Proving the ground-state spin of a seven-site cluster with 13 bonds as the repulsion varies

The seven sites have one orbital each, and the 13 bonds are 1–2–3–4–5–6, 1–6, 1–7, 2–6, 2–7, 3–5, 3–6, 3–7 and 4–7. The Hamiltonian is H = −t Σ hᵢⱼ + U Σ nᵢ↑nᵢ↓, where hᵢⱼ = Σσ (c†ᵢσ cⱼσ + h.c.) hops along a bond. Here t = 1, so energies are in units of t.

E(S) is the finite model's lowest energy with four electrons and total spin S. Which spin is lowest at each point of 12 ≤ U ≤ 24?

Lower bounds are rounded down, intervals where the spin is proved are rounded inwards, and those that contain a crossing outwards. Percentages come from the printed intervals.

The one-electron levels are −3.826, −1.271, −0.618, 0.523, 1.574, 1.618 and 2, so four free electrons close a shell below a gap of 0.653. Values on a grid prove nothing in between, but each E is a minimum of functions linear in U, and so is concave. It therefore lies above the chord through any two lower bounds, between their points, and below the straight line ⟨H(U)⟩ of any one trial state, whose slope is that state's number of doubly occupied sites. The lower bounds below come from verified Cholesky factorizations (the numbers of multiplets are 196 for S = 0 and 210 for S = 1; 0.2 s in all), and the lines from the lowest state at each point, rounded upwards.

U | E(0) ≥ | line above E(0) | E(1) ≥ | line above E(1) | other spins ≥
12 | −7.4120 | −8.3353 + 0.077U | −7.3550 | −8.1563 + 0.0668U | −5.1918
16 | −7.1639 | −7.9626 + 0.05U | −7.1393 | −7.8342 + 0.0435U | −5.1918
18.5 | −7.0527 | −7.7848 + 0.0396U | −7.0426 | −7.6794 + 0.0345U | −5.1918
20 | −6.9970 | −7.6934 + 0.0349U | −6.9942 | −7.5997 + 0.0303U | −5.1918
24 | −6.8776 | −7.4918 + 0.0256U | −6.8904 | −7.4238 + 0.0223U | −5.1918

The lines above E(0) from U = 12 and 16 meet at U ≈ 13.804, at a height of −7.2724. The nearest rival chord, under E(1), is at −7.2577 there and clears both ends too, so S = 0 on that whole interval. Between U = 20 and 24, the chord under E(1) minus the line −7.6934 + 0.0349U above E(0) goes from 0.0012 to −0.0346, which gives S = 0 from 20 up to 20.13. Between U = 24 and 20, the chord under E(0) minus the line −7.4238 + 0.0223U above E(1) goes from 0.0110 to −0.0192, which gives S = 1 from 24 down to 22.55. The points were chosen one at a time, each near the middle of a stretch that was still open, skipping any where the two lowest E(S) nearly tie numerically at both ends. Using every interval's chords and the lines from its two ends, they decide this much:

point added | proved | share of the range left open
12 and 24 | S = 0 on (12, 13.47); S = 1 on (23.51, 24) | 84%
20 | S = 0 on (12, 13.76) and (19.89, 20.13); S = 1 on (22.55, 24) | 71%
16 | S = 0 on (12, 17.69) and (19.13, 20.13); S = 1 on (22.55, 24) | 32%
18.5 | S = 0 on (12, 20.13); S = 1 on (22.55, 24) | 20%

The singlet and the triplet cross somewhere in 20.13 ≤ U ≤ 22.55. At U = 20 their lines' slopes are 0.0349 and 0.0303, so raising U favours the triplet.